A particle in a polyiamond of 17 triangles

·· ▲A ·· ·· ·· ··
·· ▼B ▲C ▼D ▲E ▼F
·· ▲G ▼H ▲I ▼J ▲K
▲L ▼M ▲N ▼O ▲P ▼Q

These equilateral triangles of side 1 are joined along their common edges. Bound the lowest eigenvalue λ₁ of the continuum −∇² with hard walls. Where is the particle?

Bounds are rounded outwards (lower ones down, upper ones up), and the tabulated levels μ are rounded down. Gaps come from the printed bounds.

The area is 17√3/4, so Faber–Krahn gives λ₁ ≥ 2.468. Along the three lattice directions, chord lengths ℓ are at most (4, 3, 3) in C, H, I and O; (3, 3, 3) in D, E and J; (4, 3, 2) in P. Each chord costs at least π²/ℓ², |∇ψ|² is 2/3 of the three squared derivatives' sum, and no triangle, listed or not, has a smaller Σ1/ℓ² than the first, so λ₁ ≥ (2π²/3)(1/16 + 1/9 + 1/9) ≥ 1.873.

Crouzeix–Raviart functions are linear on each triangle and match only at edge midpoints. Their lowest level μ obeys μu = 16u − 4s, where s sums u over the other edges of an edge's two triangles. By Collatz–Wielandt, the largest s/u for any positive u on the 19 inner edges bounds μ from below:

edge | u | s | s/u ≤
AB | 11 | 34 | 3.091
BC | 34 | 11 + 40 + 61 = 112 | 3.295
CD | 40 | 34 + 61 + 38 = 133 | 3.325
CH | 61 | 34 + 40 + 51 + 78 = 203 | 3.328
DE | 38 | 40 + 29 + 57 = 126 | 3.316
EF | 29 | 38 + 57 = 95 | 3.276
EJ | 57 | 38 + 29 + 76 + 46 = 189 | 3.316
GH | 51 | 61 + 29 + 78 = 168 | 3.295
GM | 29 | 51 + 17 + 27 = 95 | 3.276
HI | 78 | 61 + 51 + 76 + 71 = 259 | 3.321
IJ | 76 | 57 + 78 + 71 + 46 = 252 | 3.316
IO | 71 | 78 + 76 + 42 + 40 = 236 | 3.324
JK | 46 | 57 + 76 + 20 = 153 | 3.327
KQ | 20 | 46 + 19 = 65 | 3.250
LM | 17 | 29 + 27 = 56 | 3.295
MN | 27 | 29 + 17 + 42 = 88 | 3.260
NO | 42 | 71 + 27 + 40 = 138 | 3.286
OP | 40 | 71 + 42 + 19 = 132 | 3.300
PQ | 19 | 20 + 40 = 60 | 3.158

So μ ≥ 16 − 4×203/61 = 164/61, from CH. Liu's bound 1/λ₁ ≤ 1/μ + (0.1893h)² allows for what such functions miss on triangles of side h. With h = 1 it gives λ₁ ≥ 2.452. From above, take a continuous piecewise linear ψ with these values on the lattice with h = 1/2, where dots lie on the wall:

         ·
       ·   ·
     ·   1   ·   ·   ·   ·   ·
       ·   5   9   9   4   ·
         ·  13  17  13   ·
       ·  12  20  20  11   ·
     ·   8  16  19  15   7   ·
   ·   3   8  11  11   7   ·
 ·   ·   ·   ·   ·   ·   ·

With Σψ² = 3215 and Σψψ′ = 7796 over neighbouring pairs, λ₁ ≤ 32(9645 − 7796)/(9645 + 7796) ≤ 3.393. On finer meshes, the same two methods give:

h | edges | μ | lower | upper | gap/upper | time
1/2 | 89 | 3.0249 | 2.945 | 3.387 | 13% | 7 ms
1/4 | 382 | 3.110 | 3.088 | 3.218 | 4.0% | 10 ms
1/8 | 1580 | 3.137 | 3.131 | 3.170 | 1.2% | 30 ms
1/16 | 6424 | 3.146 | 3.144 | 3.157 | 0.41% | 0.2 s (also bounding λ₂ to λ₅)

Given λ₂ ≥ 7.31 from the last mesh, Lehmann–Goerisch with 1381 quartic functions narrows this to 3.150372 ≤ λ₁ ≤ 3.150399.

From the largest down, the probabilities in the best trial state, and in brackets those of the Crouzeix–Raviart eigenvector at h = 1 (both uncertified), are I 23.8% (21.5%), H 14.7% (15.8%), J 14.1% (14.2%), O 12.0% (10.4%), C 6.1% (8.3%), E 5.8% (7.0%), G 3.9% (4.2%), D 3.7% (3.9%), N 3.5% (3.0%), K 3.3% (3.2%), M 3.2% (2.2%), P 3.1% (2.3%) and the other five together 2.8% (4.0%).